An electron in a fourfold-symmetric island with 5 facets

In nm, the crystal is cut out by z ≥ 0 and 2x + z ≤ 10, with their images under x → −x, y → −y and x ↔ y. Bound the lowest eigenvalue λ of the continuum −∇² with hard walls, and the confinement energy 38.1λ/m meV for an effective mass of m = 0.2 electron masses.

Bounds are rounded outwards (lower ones down, upper ones up). Gaps, percentages and energies in meV come from the printed bounds.

facet | copies | corners | area | distance from (0, 0, 3) | copies×area/distance
z = 0 | 1 | (−5, −5, 0), (5, −5, 0), (5, 5, 0), (−5, 5, 0) | 100 | 3 | 100/3
2x + z = 10 | 4 | (5, −5, 0), (5, 5, 0), (0, 0, 10) | 25√5 | 7√5/5 | 500/7

The volume is 100 + 700/3 = 1000/3, and a ball of that volume has a lower level (Faber–Krahn), so λ ≥ 0.5334. A trial state that is constant on scaled copies of the surface gives λ ≤ π²Σ(area/distance)/(3×volume) ≈ π²×104.76/(3×333.33), at most 1.034.

The section at height z has the area S = 100 − 20z + z² for 0 ≤ z ≤ 10. By Faber–Krahn in the plane it costs at least V = (2.4048255…)²π/S, so the lowest level of −f″ + Vf is a lower bound. With each slab's least V, integrate −f″ + Vf = 0.598f downwards from f(10) = 0:

down to z | largest S | V ≥ | −f′/f
9.5 | 0.2500 | 72.6 | 8.49
9 | 1.000 | 18.1 | 4.23
8.5 | 2.250 | 8.07 | 2.81
8 | 4.000 | 4.54 | 2.08
7.5 | 6.250 | 2.90 | 1.63
7 | 9.000 | 2.01 | 1.31
6.5 | 12.25 | 1.48 | 1.07
6 | 16.00 | 1.13 | 0.875
5.5 | 20.25 | 0.897 | 0.715
5 | 25.00 | 0.726 | 0.575
4.5 | 30.25 | 0.600 | 0.447
4 | 36.00 | 0.504 | 0.326
3.5 | 42.25 | 0.430 | 0.207
3 | 49.00 | 0.370 | 0.082
2.5 | 56.25 | 0.322 | −0.057
2 | 64.00 | 0.283 | −0.225
1.5 | 72.25 | 0.251 | −0.457
1 | 81.00 | 0.224 | −0.850
0.5 | 90.25 | 0.201 | −1.88
0 | 100.0 | 0.181 | −88

With no node, λ ≥ 0.598. Among states even under x → −x and y → −y, Liu's Crouzeix–Raviart bound (11290 faces) puts the first two levels above 0.638 and 1.16. Given the second, Lehmann–Goerisch turns each Ritz upper bound into a lower one, here with polynomials on 54 tetrahedra:

degree | functions | lower | upper | gap/upper | time
2 | 59 | 0.679 | 0.716 | 5.2% | 10 ms
3 | 213 | 0.69983 | 0.70063 | 0.11% | 30 ms
4 | 522 | 0.700290 | 0.700318 | 0.0040% | 60 ms
6 | 1821 | 0.70030647 | 0.70030718 | 0.00010% | 0.3 s

With 0.70030647 ≤ λ ≤ 0.70030718, the energy is 133.408 to 133.409 meV, of which Faber–Krahn proves 76% and the slices 85%. The lowest level that is odd under x → −x lies in [1.30246, 1.30299], by the same method, so it is 114.71 to 114.82 meV higher.